Exactly solvable pieces for the SU(4) Heisenberg model on a modulated body-centred cubic lattice, J = (1, 1/2, 1/3)

SU(4) spins, each with four colours, sit on an infinite body-centred cubic lattice with a periodic pattern of couplings. Its 3D cell has four sites (A1 to A4), and A2(0,1,0) is A2 shifted by (0,1,0) cells. Each cell's 16 bonds form three symmetry classes:
class 1, J₁ = 1: A1–A2, A1–A3, A2–A4, A3–A4 (making squares)
class 2, J₂ = 1/2: A1–A2(0,1,0), A1–A3(1,1,1), A2–A4(1,1,1), A3–A4(0,1,0) (making squares)
class 3, J₃ = 1/3: A1–A2(−1,0,0), A1–A2(0,1,1), A1–A3(0,0,1), A1–A3(0,1,1), A2–A4(1,0,0), A2–A4(1,1,0), A3–A4(0,0,−1), A3–A4(1,1,0) (making sheets)
H = Σ J Pᵢⱼ counts each bond once, and Pᵢⱼ swaps two sites' colours. Bound the ground-state energy per site, e.

Decimal bounds are rounded outwards (lower ones down, upper ones up). Gaps and percentages come from the printed numbers.

Let pₖ be the mean of ⟨P⟩ over class k. The classes have 1, 1 and 2 bonds per site, so e = p₁ + (1/2)p₂ + (2/3)p₃. An operator inequality on a small piece, averaged over its symmetry copies, constrains p₁, p₂ and p₃ in any state. Minimizing e under such constraints gives a lower bound. A piece's sites are numbered as listed. The sum C of all swaps within a set equals Σ (column − row) over the boxes of its Young diagram, which has at most four rows, and subsets' diagrams combine by the Littlewood–Richardson rule. Diagrams are given by row lengths, in the order of the C terms.

Single bonds allow −1 ≤ p₁, p₂, p₃ ≤ 1, so e ≥ −13/6, with the optimum p = (−1, −1, −1).

Stars.
(a) On the four-arm star {A1, A2, A3, A2(0,1,0), A3(1,1,1)}, P₁₂+P₁₃+P₁₄+P₁₅ = C(1…5) − C(2…5) has minimum −3, at [2,1³] [2,1,1] (C = −5, −2), and next −2, for example at [2,2,1] [2,2] (C = −2, 0). Its bonds 1–2, 1–3 (class 1) and 1–4, 1–5 (class 2) give 2p₁ + 2p₂ ≥ −3, which the last optimum's −4 violates.
(b) On the eight-arm star {A1, A2, A3, A2(−1,0,0), A2(0,1,0), A3(0,0,1), A2(0,1,1), A3(0,1,1), A3(1,1,1)}, P₁₂+P₁₃+P₁₄+P₁₅+P₁₆+P₁₇+P₁₈+P₁₉ = C(1…9) − C(2…9) has minimum −3, at [3,3,2,1] [3,3,2] (C = −3, 0), [4,2,2,1] [4,2,2] (C = −1, 2), [4,3,1,1] [4,3,1] (C = 1, 4) and others, and next −2. Its bonds 1–2, 1–3 (class 1), 1–5, 1–9 (class 2) and 1–4, 1–6, 1–7, 1–8 (class 3) give 2p₁ + 2p₂ + 4p₃ ≥ −3, which the last optimum's −8 violates.
By p₁ ≥ −1, (a) and (b), e = (1/2)p₁ + (1/12)(2p₁ + 2p₂) + (1/6)(2p₁ + 2p₂ + 4p₃) ≥ −1/2 − 1/4 − 1/2 = −5/4, now at p = (−1, −1/2, 0).

Complete multipartite pieces.
(c) On the complete bipartite graph of 2 + 3 sites {A1, A4, A2, A3, A2(−1,0,0)}, P₁₃+P₁₄+P₁₅+P₂₃+P₂₄+P₂₅ = C(1…5) − C(3…5) − C(1,2) has minimum −4, at [2,1³] [2,1] [1,1] (C = −5, 0, −1), and next −3, for example at [2,1³] [1³] [2] (C = −5, −3, 1). Its bonds 1–3, 1–4, 2–3, 2–4 (class 1) and 1–5, 2–5 (class 3) give 4p₁ + 2p₃ ≥ −4, which the last optimum's −4 just meets.
They gain nothing, as p = (−1, −1/2, 0) still satisfies all 15 inequalities kept for these pieces. The others aren't listed here.

Trial states give upper bounds.
A group of n sites, antisymmetrized in n colours, has P = −1 inside. Between groups of n and m sites with s colours in common, ⟨P⟩ = s/(nm).
Colour {A1, A3} with 1,2, {A2, A4} with 3,4, {A1(0,0,1), A3(0,0,1)} with 3,4 and {A2(0,0,1), A4(0,0,1)} with 1,2, and repeat by (1,0,0), (0,1,2) and (0,1,0). Then p₁ = (4 × (−1) + 4 × 0)/8 = −1/2, p₂ = 0 and p₃ = (8 × 0 + 8 × 1/2)/16 = 1/4, so e ≤ −1/3 < −0.3333.
Colour {A1, A2, A3, A4} with 1,2,3,4, and repeat in every cell. Then p₁ = −1, p₂ = 1/4 and p₃ = 1/4, so e ≤ −17/24 < −0.7083.
Random colours have e = 13/24, and the second state gains 5/4 on that.

Each row keeps the pieces above it, except in the last column. Gaps run from the exact fractions above to the −17/24 of the second state, relative to that gain.
pieces added | inequalities kept for these pieces (the strongest for each left side) | e ≥ | gap | e ≥ from these and single bonds
single bonds | 6 | −2.1667 | 117% | −2.1667
stars | 18 | −1.2500 | 43% | −1.2500
complete multipartite pieces | 15 | −1.2500 | 43% | −1.5000
The last column also rests on:
  2p₁ + 2p₂ + 2p₃ ≥ −4, from equal weights on the complete bipartite graph of 2 + 3 sites {A1, A4(0,1,0), A3, A2(−1,0,0), A2(0,1,0)}
  for complete multipartite pieces, e = (1/6)p₂ + (1/6)(4p₁ + 2p₃) + (1/6)(2p₁ + 2p₂ + 2p₃) ≥ −1/6 − 2/3 − 2/3 = −3/2
Of the inequalities kept in all rows together, 29 aren't printed above, as no bound in the table needs them.

So −1.2500 ≤ e ≤ −0.7083. The second state leaves slack 0 in p₁ ≥ −1, 3/2 in (a) and 5/2 in (b). Multiplied by 1/2, 1/12 and 1/6, that is 0%, 23% and 77% of the gap of 13/24. With e ≤ −17/24, single bonds and the lettered inequalities force p₁ ≤ −0.062; p₂ ≤ 0.893; −0.929 ≤ p₃ ≤ 0.813. Separable pairs have p₁ ≥ 0, so there are entangled bonds in class 1.

Varying J₂ alone also uses:
  4p₁ + 4p₃ ≥ −4, from equal weights on the complete bipartite graph of 2 + 4 sites {A1, A4, A2, A3, A2(−1,0,0), A3(0,0,1)}
The bound is then a broken line:
J₂ | optimal p | e ≥
0 to 1 | (−1, −1/2, 0) | −1 − (1/2)J₂
1 to 2 | (−1/2, −1, 0) | −1/2 − J₂